Foreseeing from small pieces where a 2-RDM bound needs help: 10 electrons in 8 orbitals of the molecule OC1=CC1 with its C2–C3 bond stretched to 2.10 Å

The molecule C₃H₄O (SMILES OC1=CC1, with its heavy atoms numbered from the left), with its C2–C3 bond stretched from 1.30 to 2.10 Å. Bond lengths in Å: O–C2 1.27; C2–C4 1.51. We keep 10 electrons in 8 localized RHF/cc-pVDZ orbitals, and freeze the other 20. Filled in the mean field: 1 = σ(C2–C4), 2 = sp(O), 3 = π(O–C2), 4 = sp(C2), 5 = sp(C3). Empty: 6 = p(C3), 7 = π*(O–C2), 8 = σ*(C2–C4).

H = Σ h_pq E_pq + ½ Σ (pq|rs)(E_pq E_rs − δ_qr E_ps), where E_pq = a_p†a_q + b_p†b_q, and a and b annihilate up and down electrons. Our bounds are for this finite model, defined by these rounded integrals, with h_pq = h_qp, (pq|rs) = (qp|rs) = (rs|pq) and all others zero. Repulsion integrals under 10 were replaced by their mean field. All energies are in millihartree.
h11 = −4017, h22 = −4349, h33 = −4167, h44 = −3652, h55 = −2657, h66 = −2662, h77 = −3684, h88 = −3057, h12 = 66, h14 = −126, h15 = 16, h16 = −98, h18 = −386, h24 = −59, h25 = 2, h28 = −80, h34 = −2, h35 = 6, h37 = −107, h45 = −24, h46 = −162, h48 = 15, h56 = 144, h57 = −48, h67 = −37, h68 = −45, h78 = −3
(11|11) = 707, (11|22) = 266, (11|33) = 317, (11|44) = 425, (11|55) = 263, (11|66) = 313, (11|77) = 474, (11|88) = 631, (22|22) = 900, (22|33) = 663, (22|44) = 297, (22|55) = 141, (22|66) = 160, (22|77) = 395, (22|88) = 282, (33|33) = 682, (33|44) = 335, (33|55) = 156, (33|66) = 179, (33|77) = 446, (33|88) = 325, (44|44) = 623, (44|55) = 241, (44|66) = 292, (44|77) = 516, (44|88) = 440, (55|55) = 631, (55|66) = 537, (55|77) = 214, (55|88) = 253, (66|66) = 608, (66|77) = 258, (66|88) = 300, (77|77) = 583, (77|88) = 477, (88|88) = 619
(14|14) = 21, (16|16) = 14, (17|17) = 31, (18|18) = 148, (23|23) = 66, (27|27) = 18, (28|28) = 10, (37|37) = 90, (46|46) = 27, (47|47) = 63, (48|48) = 30, (56|56) = 72, (78|78) = 30
(11|15) = −11, (11|16) = 55, (11|18) = 15, (11|28) = −29, (11|37) = −63, (11|46) = 26, (11|48) = 40, (11|56) = −20, (11|57) = 10, (22|14) = −13, (22|16) = 13, (22|18) = 48, (22|28) = 63, (22|37) = 150, (22|46) = 27, (22|48) = −25, (22|56) = −10, (33|14) = −12, (33|16) = 17, (33|18) = 60, (33|28) = 31, (33|37) = 122, (33|46) = 32, (33|48) = −21, (33|56) = −11, (33|57) = 11, (44|14) = 24, (44|16) = 23, (44|18) = 101, (44|37) = −71, (44|46) = 75, (44|48) = −17, (44|56) = −31, (44|57) = 13, (55|14) = 18, (55|16) = −31, (55|18) = −16, (55|37) = −22, (55|46) = −47, (55|48) = 15, (55|57) = −20, (66|14) = 23, (66|16) = −35, (66|18) = −10, (66|28) = −10, (66|37) = −29, (66|46) = −49, (66|47) = −11, (66|48) = 19, (66|57) = −13, (77|12) = −11, (77|14) = 13, (77|16) = 33, (77|18) = 115, (77|37) = −50, (77|46) = 60, (77|56) = −21, (77|57) = 16, (77|68) = 14, (88|16) = 47, (88|18) = 12, (88|28) = −26, (88|37) = −61, (88|46) = 33, (88|48) = 27, (88|56) = −16
(12|18) = −12, (13|17) = −10, (13|78) = −10, (14|18) = 17, (14|48) = 13, (16|46) = 12, (17|47) = 25, (17|78) = 28, (18|37) = −22, (18|46) = 28, (18|48) = −17, (18|68) = 20, (23|27) = 32, (28|37) = 20, (34|47) = −19, (37|46) = −11, (45|56) = −11, (47|67) = 15, (47|78) = 20

We want to raise a lower bound on the energy E of the lowest singlet. In a large molecule, trying every condition would be too slow. Can small pieces of it, as in the method of increments, tell us which to add? The variational 2-RDM (two-electron reduced density matrix) lower bound, or bootstrap, is a semidefinite program. Its unknowns are the one- and two-body moments (expectation values), and it minimizes ⟨H⟩ under conditions that the true state meets. The moments that it finds, the minimizer, need not be those of any state. They can be taken real, and averaged over spin rotations. We start with the sum rules ⟨N⟩ = 10, ⟨E_pq N⟩ = 10⟨E_pq⟩ and ⟨S²⟩ = 0, and with ⟨O†O⟩ ≥ 0 for every O that removes two electrons (the P condition), adds two (Q) or moves one (G). At each step we try several further conditions, and keep the cheapest that gains at least two thirds as much as the best.

For orbital 1, say, α1 = a1†a1, β1 = b1†b1, α1′ = 1 − α1, n1 = E11, m1 = 2 − n1, S1 is its spin, and z1, s1 and d1 project on zero, single and double occupation. A configuration lists the number of electrons in each orbital. The upper bound comes from a trial state, here the lowest singlet eigenvector, at −21942.189. Its main configurations, with their weights rounded down, are 22222000 94.8%, 22220200 2.3%, 22202020 0.92%, 02222002 0.56%, 22022020 0.52%, 12212101 0.11%. Numbers are computed in floating point unless they are called proved. Proved bounds are rounded outwards. Unproved energies and gains can be off by 1 in their last digit, as we round them so that they add up. Working uses the printed numbers, an expectation value given without working uses the unrounded moments, and a 0 may be a small number rounded.

We group each empty orbital with the filled one with which it has the largest exchange integral (pq|pq), which gives {1,8}, {2}, {3,7}, {4} and {5,6}. A piece is a few of these groups, with the other orbitals frozen at their mean-field occupations. P, Q and G are exact for two electrons or two holes, so the error starts with pairs of groups. We compare them with the lowest singlet of each such piece that has two to four empty orbitals.
piece | filled orbitals | largest integral that excites both | gap
{1,3,7,8} | σ(C2–C4) and π(O–C2) | (18|37) = −22 | 0.448
{1,5,6,8} | σ(C2–C4) and sp(C3) | none | 0.102
{3,5,6,7} | π(O–C2) and sp(C3) | none | 0.029
If these errors simply added, the whole bound's would be 0.579.

Step 1. P, Q and G give −21948.887, which leaves a gap of 6.698. We show a few of the moments, rounded, in units of 10⁻⁴. We mostly pick ones that differ a lot from the trial state's, or that a test below depends on.
moment | meaning | trial state | minimizer
m4m5 | holes in sp(C2) times holes in sp(C3) | 14 | 390
m4n6 | holes in sp(C2) times electrons in p(C3) | 58 | 511
m5n6 | holes in sp(C3) times electrons in p(C3) | 965 | 1168
n6n7 | electrons in p(C3) times electrons in π*(O–C2) | 27 | 493
E64 | an electron from sp(C2) to p(C3) | −235 | −539
E81² | a pair from σ(C2–C4) to σ*(C2–C4) | −1527 | −1718
E64n6 | an electron from sp(C2) to p(C3), times electrons in p(C3) | 6 | 90
Against the trial state, the minimizer changes the terms of H that move no electrons by +12.67. Among the others, it saves most on moving a pair from σ(C2–C4) to σ*(C2–C4) (−2.83), then an electron from sp(C2) to p(C3) (−2.41), then two electrons from σ(C2–C4) and sp(C2) to p(C3) and σ*(C2–C4) (−1.53).
With K = n6 + n7 + n8 electrons excited, ⟨K(K − 1)⟩/⟨K⟩ would be 1 for double excitations alone. It is 1.05 in the trial state and 2.09 in the minimizer, whose excitations come in larger bunches.

To find the numbered tests, we scan thousands of simple inequalities at the minimizer, and pick a few that it breaks, favouring short ones with a large estimated gain.

Erdahl's T1 condition is ⟨O†O + OO†⟩ ≥ 0 for any sum O of products of three annihilators. The three-body terms cancel.
(1) This tests the amplitude for moving an electron from sp(C2) to p(C3) with the T1 operators u = a5a6b6, v = a4a5b6 and w = b4a5a6, writing (u,v) for ⟨u†v + vu†⟩.
(u,u) = ⟨α5α6β6 + α5′α6′β6′⟩ = ⟨½ m5 + d6 − ½ m5n6⟩ = ½(597) + 300 − ½(1168) = 14.5
(v,v) = ⟨α4α5β6 + α4′α5′β6′⟩ = ⟨½ n6 + ¼ m4m5 − ¼ m4n6 − ¼ m5n6 + ⅓ S4·S5 − ⅓ S4·S6 − ⅓ S5·S6⟩ = ½(697) + ¼(390) − ¼(511) − ¼(1168) + ⅓(−23) − ⅓(−51) − ⅓(2) ≈ 35
(w,w) = ⟨β4α5α6 + β4′α5′α6′⟩ = ⟨½ n6 + ¼ m4m5 − ¼ m4n6 − ¼ m5n6 − ⅓ S4·S5 − ⅓ S4·S6 + ⅓ S5·S6⟩ = ½(697) + ¼(390) − ¼(511) − ¼(1168) − ⅓(−23) − ⅓(−51) + ⅓(2) ≈ 52
(u,v) = ⟨a6†a4α5′ − a6†a4β6⟩ = ⟨−½ E64n6 + ⅙ E64m5 + ⅙ E65E54⟩ = −½(90) + ⅙(−16) + ⅙(13) = −45.5
(u,w) = ⟨−b6†b4α5′ + b6†b4α6⟩ = ⟨½ E64n6 − ⅓ E64m5 + ⅙ E65E54⟩ = ½(90) − ⅓(−16) + ⅙(13) = 52.5
(v,w) = ⟨−a4†b6†b4a6⟩ = ⟨⅔ S4·S6⟩ = ⅔(−51) = −34
For O = 3u + v − w, (O,O) = 9(14.5) + 35 + 52 + 6(−45.5) − 6(52.5) − 2(−34) = −302.5, which is impossible. The trial state gives 60.

T2 is like T1, but for products of a creator followed by two annihilators. Braces limit O to some orbitals. Doublet or quartet limits O to that spin. We can ask that a few orbitals have a positive reduced density matrix, with only the electron numbers and spins that the other orbitals can complete. Its higher moments are new unknowns, shared with any other condition on those orbitals.
A condition's cost is its number of Lagrange multipliers: one for an equation or inequality, and r(r + 1)/2 for each spin block with r rows, which makes 6304 for P, Q and G. Its gain is the rise in the bound when we add it and solve again. Its gain in its piece is defined in the same way, for the piece made of its own orbitals, with the conditions kept so far that lie there.
condition | cost | gain in its piece | gain
T1 on {1,3,7,8} | 220 | 0.438 | 0.207
T1 on {1,5,6,8} | 220 | 0.100 | 0.177
quartet T2 on {1,5,6,8} | 300 | 0.100 | 0.169
quartet T2 on {3,5,6,7} | 300 | 0.005 | 0.222
density matrix of {1,3,7,8} | 902 | 0.448 | 0.733
density matrix of {3,5,6,7} | 902 | 0.029 | 1.184
We keep the density matrix of {3,5,6,7}, and the gap falls to 5.514.

Step 2.
moment | meaning | trial state | minimizer
m1m4 | holes in σ(C2–C4) times holes in sp(C2) | 26 | 184
m1n8 | holes in σ(C2–C4) times electrons in σ*(C2–C4) | 267 | 360
m5n8 | holes in sp(C3) times electrons in σ*(C2–C4) | 9 | 206
n6n8 | electrons in p(C3) times electrons in σ*(C2–C4) | 21 | 244
E81² | a pair from σ(C2–C4) to σ*(C2–C4) | −1527 | −1713
⟨K(K − 1)⟩/⟨K⟩ is 1.82, against 1.05 in the trial state.

The negative eigenvalues of the whole T1 matrix, over spin orbitals, add up to −1769 in those units, with most weight on products of the orbitals 467 (10%), 167 (8%), 178 (8%) and 158 (7%). Those of T2 add up to −8727, led by 4†18 (2%), 5†47 (2%), 6†18 (2%) and 4†16 (2%).

(2) This tests the amplitude for moving a pair from σ(C2–C4) to sp(C2) with the T1 operators u = a1b1a8, v = a4b4a8 and w = a1b1a6.
(u,u) = ⟨α1β1α8 + α1′β1′α8′⟩ = ⟨½ n8 + z1 − ½ m1n8⟩ = ½(199) + 85 − ½(360) = 4.5
(v,v) = ⟨α4β4α8 + α4′β4′α8′⟩ = ⟨½ n8 + z4 − ½ m4n8⟩ = ½(199) + 136 − ½(161) = 155
(w,w) = ⟨α1β1α6 + α1′β1′α6′⟩ = ⟨½ n6 + z1 − ½ m1n6⟩ = ½(661) + 85 − ½(231) = 300
(u,v) = ⟨a4†b4†b1a1⟩ = ⟨½ E41²⟩ = ½(105) = 52.5
(u,w) = ⟨a8†a6 − a8†a6α1′ − a8†a6β1′⟩ = ⟨½ E86 − ½ E86m1⟩ = ½(32) − ½(−16) = 24
(v,w) = 0
For O = 8u − 2v − w, (O,O) = 64(4.5) + 4(155) + 300 − 32(52.5) − 16(24) + 4(0) = −856, which is impossible. The trial state gives 428.

(3) This tests the amplitude for moving a pair from σ(C2–C4) to sp(C2) with the T2 operators u = E48a1, v = E14a8 and w = E18a4.
(u,u) = ⟨m1 − ½ m1m4 − ½ m1n8 + ½ m4n8 − 2 S4·S8⟩ = 4
(v,v) = ⟨m4 − ½ m1m4 + ½ m1n8 − ½ m4n8 − 2 S1·S4⟩ = 388
(w,w) = ⟨m4 − ½ m1m4 + ½ m1n8 − ½ m4n8 − 2 S1·S8⟩ = 409
(u,v) = ⟨−½ E41²⟩ = −53
(u,w) = ⟨−½ E41²⟩ = −53
(v,w) = ⟨−½ m4 + ¼ m1m4 − ¼ m1n8 + ¼ m4n8 + S1·S4 + S1·S8 − S4·S8⟩ = −212
For O = 4u + v + w, (O,O) = 16(4) + 388 + 409 + 8(−53) + 8(−53) + 2(−212) = −411, which is impossible. The trial state gives 304.

T2′ extends T2 by letting each of its two squares add its own single annihilators, on any of the same orbitals, to O.
condition | cost | gain in its piece | gain
T1 on {1,5,6,8} | 220 | 0.100 | 0.121
T1 on {3,5,6,7} | 220 | 0.000 | 0.000
quartet T2 on {1,3,7,8} | 300 | 0.438 | 0.121
quartet T2 on {3,5,6,7} | 300 | 0.000 | 0.000
T1 on {2,3,5,6,7} | 875 | 0.000 | 0.000
density matrix of {1,3,7,8} | 902 | 0.448 | 0.682
density matrix of {1,5,6,8} | 902 | 0.102 | 0.528
quartet T2 on {2,3,5,6,7} | 1275 | 0.000 | 0.000
T2′ on {1,3,7,8} | 2928 | 0.448 | 0.249
The last addition has cut the gain of quartet T2 on {3,5,6,7} from 0.222 to 0.000. We keep the density matrix of {1,3,7,8}, and the gap falls to 4.832.

Step 3.
moment | meaning | trial state | minimizer
m1n8 | holes in σ(C2–C4) times electrons in σ*(C2–C4) | 267 | 344
m4n6 | holes in sp(C2) times electrons in p(C3) | 58 | 278
m5n8 | holes in sp(C3) times electrons in σ*(C2–C4) | 9 | 180
n6n8 | electrons in p(C3) times electrons in σ*(C2–C4) | 21 | 232
E81² | a pair from σ(C2–C4) to σ*(C2–C4) | −1527 | −1665
⟨K(K − 1)⟩/⟨K⟩ is 1.66, against 1.05 in the trial state.

(4) An odd number of electrons in σ(C2–C4), sp(C3) and σ*(C2–C4) leaves a net spin. With Y = m1 + m5 − n8 − 1 and T = S1 − S5 + S8, Y + 2Tz is odd, so its square is at least 1, and averaging over rotations gives 3Y² + 4T² ≥ 3.
⟨Y²⟩ = ⟨1 − m1 − m5 + 3 n8 + 2 z1 + 2 z5 + 2 d8 + 2 m1m5 − 2 m1n8 − 2 m5n8⟩ = 10000 − 195 − 593 + 3(198) + 2(82) + 2(263) + 2(85) + 2(122) − 2(344) − 2(180) = 9862
⟨T²⟩ = ⟨¾ s1 + ¾ s5 + ¾ s8 − 2 S1·S5 + 2 S1·S8 − 2 S5·S8⟩ = ¾(32) + ¾(66) + ¾(28) − 2(6) + 2(−18) − 2(−1) = 48.5
⟨3Y² + 4T² − 3⟩ = 3(9862) + 4(48.5) − 30000 = −220, which is impossible. The trial state gives 211.

From here on, if no candidate gains much, we also try T2′ on one or two pieces of three groups, which we pick by an estimate on the whole molecule.
condition | cost | gain in its piece | gain
quartet T2 on {3,5,6,7} | 300 | 0.000 | 0.000
density matrix of {1,5,6,8} | 902 | 0.102 | 0.636
quartet T2 on {1,2,3,7,8} | 1275 | 0.012 | 0.020
quartet T2 on {1,2,5,6,8} | 1275 | 0.111 | 0.295
T2′ on {1,3,7,8} | 2928 | 0.000 | 0.000
T2′ on {1,3,4,7,8} | 10455 | 0.233 | 1.216
T2′ on {1,4,5,6,8} | 10455 | 0.716 | 2.631
We keep T2′ on {1,4,5,6,8}, and the gap falls to 2.201.

Step 4.
moment | meaning | trial state | minimizer
n6 | electrons in p(C3) | 518 | 587
m4n6 | holes in sp(C2) times electrons in p(C3) | 58 | 143
n6n7 | electrons in p(C3) times electrons in π*(O–C2) | 27 | 121
E64 | an electron from sp(C2) to p(C3) | −235 | −338
E81E64 | electrons from σ(C2–C4) to σ*(C2–C4) and from sp(C2) to p(C3) | −679 | −786
Against the trial state, the minimizer changes the terms of H that move no electrons by +5.76. Among the others, it saves most on moving an electron from sp(C2) to p(C3) (−0.69), then two electrons from σ(C2–C4) and sp(C2) to p(C3) and σ*(C2–C4) (−0.60), then a pair from σ(C2–C4) to σ*(C2–C4) (−0.58).
⟨K(K − 1)⟩/⟨K⟩ is 1.32, against 1.05 in the trial state.

The negative eigenvalues of T1 add up to −405, led by 467 (13%), 478 (11%), 138 (7%) and 178 (6%). Those of T2 add up to −2282, led by 5†47 (3%), 1†47 (3%), 7†18 (2%) and 7†47 (2%).

condition | cost | gain in its piece | gain
T1 on {3,5,6,7} | 220 | 0.000 | 0.000
T1 on {1,3,4,7,8} | 875 | 0.178 | 0.050
T1 on {2,3,5,6,7} | 875 | 0.000 | 0.000
density matrix of {1,5,6,8} | 902 | 0.102 | 0.008
T2′ on {1,3,7,8} | 2928 | 0.000 | 0.000
quartet T2 on {1,3,5,6,7,8} | 4095 | 0.199 | 0.033
T2′ on {1,3,4,7,8} | 10455 | 0.233 | 0.170
T2′ on {3,4,5,6,7} | 10455 | 0.506 | 0.221
We keep T2′ on {3,4,5,6,7}, and the gap falls to 1.980.

Step 5.
moment | meaning | trial state | minimizer
n7 | electrons in π*(O–C2) | 348 | 400
n6n7 | electrons in p(C3) times electrons in π*(O–C2) | 27 | 93
n7n8 | electrons in π*(O–C2) times electrons in σ*(C2–C4) | 16 | 71
E81² | a pair from σ(C2–C4) to σ*(C2–C4) | −1527 | −1567
E82E73 | electrons from sp(O) to σ*(C2–C4) and from π(O–C2) to π*(O–C2) | −374 | −518
⟨K(K − 1)⟩/⟨K⟩ is 1.27, against 1.05 in the trial state.

condition | cost | gain in its piece | gain
T1 on {1,5,6,8} | 220 | 0.100 | 0.000
quartet T2 on {1,2,3,7,8} | 1275 | 0.012 | 0.019
quartet T2 on {1,3,4,7,8} | 1275 | 0.216 | 0.060
quartet T2 on {1,4,5,6,8} | 1275 | 0.000 | 0.000
T2′ on {1,3,7,8} | 2928 | 0.000 | 0.000
T2′ on {1,3,4,7,8} | 10455 | 0.233 | 0.145
T2′ on {1,3,5,6,7,8} | 30201 | 0.292 | 0.125
We keep T2′ on {1,3,4,7,8}, and the gap falls to 1.835.

Step 6.
moment | meaning | trial state | minimizer
n7 | electrons in π*(O–C2) | 348 | 398
n6n7 | electrons in p(C3) times electrons in π*(O–C2) | 27 | 93
S6·S7 | spin correlation of p(C3) and π*(O–C2) | −3 | −16
E81E64 | electrons from σ(C2–C4) to σ*(C2–C4) and from sp(C2) to p(C3) | −679 | −781
E82E73 | electrons from sp(O) to σ*(C2–C4) and from π(O–C2) to π*(O–C2) | −374 | −515
⟨K(K − 1)⟩/⟨K⟩ is 1.26, against 1.05 in the trial state.

The negative eigenvalues of T1 add up to −226, led by 478 (15%), 467 (8%), 178 (7%) and 156 (7%). Those of T2 add up to −1265, led by 1†47 (3%), 8†18 (3%), 7†18 (3%) and 4†56 (2%).

condition | cost | gain in its piece | gain
T1 on {1,5,6,8} | 220 | 0.100 | 0.000
T1 on {1,4,5,6,8} | 875 | 0.000 | 0.055
quartet T2 on {1,2,5,6,8} | 1275 | 0.111 | 0.020
quartet T2 on {2,3,5,6,7} | 1275 | 0.000 | 0.000
T1 on {1,3,5,6,7,8} | 2695 | 0.193 | 0.001
T2′ on {1,3,7,8} | 2928 | 0.000 | 0.000
T2′ on {3,5,6,7} | 2928 | 0.000 | 0.000
T2′ on {1,2,5,6,8} | 10455 | 0.117 | 0.021
T2′ on {1,3,5,6,7,8} | 30201 | 0.292 | 0.104
We keep T2′ on {1,3,5,6,7,8}, and the gap falls to 1.731.

At four of the six steps, a condition with the largest gain in its piece also gained most in the whole. But at one of those steps it shared that largest gain with one that did worse in the whole. These six additions cost 63370. Leaving out each addition in turn would lose 0.058, 0.027, 0.656, 0.175, 0.124 and 0.104. For comparison, P, Q and G would leave 2.436 with all of T1 at a cost of 15792, or 0.160 with all of T2′ at a cost of 164856.

For the conditions that we kept, the Lagrange multipliers write H as a constant plus terms with nonnegative expectation values (a sum-of-squares certificate, too long to print). Rounding them and the trial state, checking in exact arithmetic and rounding the result outwards proves −21943.920 ≤ E ≤ −21942.189.
Evaluating the certificate in the trial state shows where the remaining gap is, rounded so as to add up: 0.084 in P, 0.204 in Q, 0.441 in G, 0.081 in the density matrix of {3,5,6,7}, 0.068 in the density matrix of {1,3,7,8}, 0.353 in T2′ on {1,4,5,6,8}, 0.192 in T2′ on {3,4,5,6,7}, 0.131 in T2′ on {1,3,4,7,8} and 0.177 in T2′ on {1,3,5,6,7,8}.